Three strictly correlated electrons in a dot of 11 squares

In the continuous plane, the density ρ is constant on unit squares, listed with their lowest corners: A (0,0) 0.2, B (3,0) 0.15, C (0,1) 0.25, D (1,1) 0.4, E (2,1) 0.4, F (3,1) 0.25, G (0,2) 0.25, H (1,2) 0.4, J (2,2) 0.35, K (3,2) 0.2, L (0,3) 0.15. Pairs at distance d repel with w = 1/d. V is the least mean repulsion of any plan, a joint distribution of the 3 positions with density ρ.

Bounds on V are rounded outwards (lower ones down, upper ones up). Gaps come from the printed numbers.

With ∫rρ = (5.6, 5.65) and ∫r²ρ = 26.900, the mean d² of a pair is at most (26.900 − 63.283/3) ≈ 5.806, which would need a fixed centre of mass. As w is falling and convex in d², V ≥ 1.245.

A plan on cell centres becomes a continuous one, with the same distances, when all particles slide together across their cells. This one gives V ≤ 1.568:
probability | cells | d² | repulsion, rounded
0.2 | AEH | 5, 5, 2 | 0.447 + 0.447 + 0.707 = 1.601
0.15 | BDJ | 5, 5, 2 | 0.447 + 0.447 + 0.707 = 1.601
0.05 | CEH | 4, 2, 2 | 0.500 + 0.707 + 0.707 = 1.914
0.15 | CFH | 9, 2, 5 | 0.333 + 0.707 + 0.447 = 1.487
0.05 | CFJ | 9, 5, 2 | 0.333 + 0.447 + 0.707 = 1.487
0.05 | DFG | 4, 2, 10 | 0.500 + 0.707 + 0.316 = 1.523
0.05 | DGK | 2, 5, 9 | 0.707 + 0.447 + 0.333 = 1.487
0.15 | DJL | 2, 5, 5 | 0.707 + 0.447 + 0.447 = 1.601
0.15 | EGK | 5, 2, 9 | 0.447 + 0.707 + 0.333 = 1.487

For a lower bound, take any plan and round each coordinate up or down at random, independently and without bias, to a mesh of spacing h. That adds a variance of h²/6 on average, so if w″ ≤ κ the repulsion rises by at most κh²/6 for each pair and axis, or κh² in all. Lowering 1/d to (3c² − d²)/(2c³) for d < c makes κ = 2/c³. Whatever the plan, each cell's weight goes equally to its corners, giving node occupations m. So for any potential u on the nodes, the rounded plan costs at least the mesh bound, Σmu + min(repulsion − Σu), minimized over all their configurations. For h = 1 and c = 2.3, with an optimal u rounded:
y = 0, x = 0, 1, 3, 4: m = 0.05, 0.05, 0.0375, 0.0375; u = 0.011, 0.13, 0.123, 0
y = 1, x = 0, 1, 2, 3, 4: m = 0.1125, 0.2125, 0.2, 0.2, 0.1; u = 0.145, 0.377, 0.453, 0.364, 0.132
y = 2, x = 0, 1, 2, 3, 4: m = 0.125, 0.325, 0.3875, 0.3, 0.1125; u = 0.21, 0.463, 0.57, 0.444, 0.183
y = 3, x = 0, 1, 2, 3, 4: m = 0.1, 0.2, 0.1875, 0.1375, 0.05; u = 0.134, 0.351, 0.415, 0.338, 0.114
y = 4, x = 0, 1: m = 0.0375, 0.0375; u = 0.01, 0.104
Rounded down, Σmu is 1.0539 and the minimum is 0.2082, with particles at (0, 2), (2, 2) and (3, 2).

Finer meshes, with upper bounds from sliding plans across cells of side h (the best of which stands for V in gap/V), give
h | nodes | c | mesh bound | κh², rounded up | V ≥ | V ≤ | gap/V | time
1 | 21 | 2.3 | 1.262 | 0.165 | 1.097 | 1.568 | 33% | 0.03 s
1/2 | 63 | 1.9 | 1.363 | 0.073 | 1.290 | 1.448 | 11% | 0.09 s
1/3 | 127 | 1.8 | 1.387 | 0.039 | 1.348 | 1.433 | 6.0% | 0.4 s
1/4 | 213 | 1.8 | 1.390 | 0.022 | 1.368 | 1.427 | 4.1% | 1 s
1/6 | 451 | 1.7 | 1.4046 | 0.0114 | 1.3932 | 1.4234 | 2.1% | 15 s

Averages over the finest plan (uncertified):
one electron in | the others' centre | nearest neighbour
A, around (0.5, 0.5) | (2.1, 2.1) | 2.2
B, around (3.5, 0.5) | (1.6, 2.1) | 2.3
C, around (0.5, 1.5) | (2.6, 1.8) | 1.9
D, around (1.5, 1.5) | (2.1, 2.4) | 1.7
E, around (2.5, 1.5) | (1.4, 2.0) | 1.7
F, around (3.5, 1.5) | (1.1, 2.1) | 1.9
G, around (0.5, 2.5) | (2.7, 1.9) | 1.8
H, around (1.5, 2.5) | (1.9, 1.3) | 1.7
J, around (2.5, 2.5) | (1.7, 1.6) | 1.7
K, around (3.5, 2.5) | (1.3, 1.9) | 2.0
L, around (0.5, 3.5) | (2.2, 1.7) | 2.2